The Hartree–Fock weight in GeBr⁺, from energy moments

GeBr⁺ has a bond of 2.22 Å, with z pointing from Ge to Br. Ĥ is the Coulomb Hamiltonian of 10 electrons (56 more are frozen) in 8 orbitals: 13σ² 14σ² 7π⁴ 15σ² of Hartree–Fock (RHF) in cc-pVTZ, and the 3 virtual combinations closest to the STO-3G space. Its rounded integrals define a finite-basis problem, not the continuum one. Energies are in mEh, with totals counted from E(RHF) = −4647.634 Eh. The Fock levels are 13σ −1254 (87% on Br), 14σ −870 (65% on Ge), 7π −662 (91% on Br), 15σ −653 (55% on Ge), 8π −186 (91% on Ge) and 16σ 9 (67% on Ge). Percentages are uncertified weights of orbitals on atoms and, below, of vectors in excitations i → a of the RHF determinant (only the largest are listed).

ψ is the lowest of 328 ¹A₁ states (in C₂v), with energy E₀. Bound w = |⟨Φ|ψ⟩|², for the RHF determinant Φ, from its Lanczos coefficients a_k (diagonal) and b_k, which encode its energy moments, and a sharp floor under the second level. Bounds are rounded outwards. Widths are taken from the printed bounds; other table entries, intermediate steps and diagnostics use unrounded values.

As exceptions, (V/D)², the share of the variance and the share of the slack come from the printed numbers.

The second ¹A₁ level (88% 7π → 8π), rounded down, is β = 154. A verified Cholesky factorization of Ĥ − β plus a rank-one term proves that only ψ lies below it (this step needs the whole matrix, and is not timed below). So w is Φ's whole weight below 154. These are the heaviest excitations in ψ, each with the norm V and mean energy D of its part of ĤΦ, and the first-order weight (V/D)² (all uncertified):
excitation | coupling V | energy D | (V/D)² | weight in ψ
7π 15σ → 8π 16σ | 90 | 817 | 0.012 | 0.011
14σ 15σ → 8π² | 68 | 796 | 0.0073 | 0.011
14σ² → 8π² | 84 | 913 | 0.0085 | 0.0083
7π² → 8π² | 67 | 888 | 0.0057 | 0.0080
7π → 8π | 0 | – | 0 | 0.0062

Their V² make up 58% of the variance, b₁² = 204.17². With a₁ = 0, Cantelli's inequality gives w ≥ 154²/(154² + 204.17²) ≈ 0.362. Next, a₂ = 1045.63, so the Ritz values are 522.815 ∓ √(522.815² + 204.17²) = −38.45 and 1084.08. As E₀ is below the first, averaging (Ĥ − 1084.08)² in Φ gives w ≤ (204.17² + 1084.08²)/1122.53² ≈ 0.966 (Gauss). For the other side, the pivots of the Lanczos matrix minus β start from d₁ = −154, with d₂ = 1045.63 − 154 + 204.17²/154 = 1162.3. Closing the chain with a* = β + b₂²/d₂ = 154 + 558.41²/1162.3 = 422.3 makes β an eigenvalue, with the levels −81.9, 154 and 1395.8 (Gauss–Radau) and the lowest eigenvector (1, −0.4011, 0.4442). No spectrum with these moments has less weight below β (Chebyshev–Markov–Stieltjes), so w ≥ 1/(1 + 0.4011² + 0.4442²) ≈ 0.736.

Repeating this for 10 steps (2 ms to find a_k and b_k), the lowest levels also enclose E₀ (Lehmann, Ritz). The last column uses the uncertified w = 0.93632:
k | a_k | b_k | d_k | a* | E₀ ≥ | E₀ ≤ | w ≥ | w ≤ | width/(1 − w)
1 | 0 | 204 | −154 | −117 | −270.7 | 0 | 0.362 | 1 | 10
2 | 1046 | 558 | 1162 | 422 | −81.9 | −38.4 | 0.736 | 0.966 | 3.6
3 | 2029 | 1035 | 1607 | 821 | −56.3 | −44.3 | 0.868 | 0.952 | 1.3
4 | 2833 | 1498 | 2013 | 1269 | −50.3 | −45.8 | 0.910 | 0.947 | 0.58
5 | 3283 | 1746 | 2013 | 1667 | −48.5 | −46.5 | 0.925 | 0.944 | 0.30
6 | 3602 | 1838 | 1934 | 1900 | −47.85 | −46.87 | 0.930 | 0.942 | 0.19
7 | 3773 | 1902 | 1874 | 2086 | −47.60 | −47.08 | 0.9334 | 0.9397 | 0.099
8 | 3339 | 1137 | 1253 | 1186 | −47.47 | −47.24 | 0.9349 | 0.9380 | 0.049
9 | 2212 | 1226 | 1026 | 1617 | −47.43 | −47.32 | 0.9354 | 0.9371 | 0.027
10 | 3314 | 1549 | 1696 | 1569 | −47.403 | −47.354 | 0.93581 | 0.93667 | 0.014

At k = 3, 81% of the slack is in the lower bound, whose spectrum puts 0.10 at 154. The true second level has no weight, and the heaviest excited levels have 0.011 at 196 (77% 7π → 8π), 0.0058 at 602 (35% 7π² → 8π²) and 0.0057 at 660 (30% 7π 15σ² → 8π³), uncertified. Lowering β to 53 or −7 would leave w ≥ 0.704 or 0.281. Knowing E₀ = −47.38 would give Eckart's w ≥ 154/201.38 ≈ 0.764, and Gordon's w ≤ 1/(1 + (47.38/204.17)²) ≈ 0.949, and then [0.908, 0.942] at k = 2, [0.928, 0.940] at k = 3 and [0.9335, 0.9381] at k = 4.

Varying Ge–Br, with new orbitals each time:
Ge–Br | b₁ | a₂ | b₂ | β | w ≥ (Cantelli) | w at k = 2 | w later | heaviest excitation
1.90 Å | 206 | 1203 | 622 | 239 | 0.574 | [0.842, 0.974] | [0.9472, 0.9519] at k = 6 | 1.3% 15σ² → 8π²
2.22 Å | 204 | 1046 | 558 | 154 | 0.362 | [0.736, 0.966] | [0.9349, 0.9380] at k = 8 | 1.1% 7π 15σ → 8π 16σ
2.60 Å | 199 | 879 | 478 | 74 | 0.121 | [0.528, 0.956] | [0.9063, 0.9098] at k = 11 | 2.2% 15σ 7π → 8π 16σ
3.00 Å | 193 | 751 | 415 | 11 | 0.003 | [0.214, 0.945] | [0.8503, 0.8551] at k = 15 | 3.7% 15σ 7π → 8π 16σ
3.60 Å | 194 | 629 | 414 | −53 | none | [0, 0.926] | [0.7492, 0.7537] at k = 19 | 13% 15σ² → 16σ²

So w falls at each step from 1.90 Å to 3.60 Å.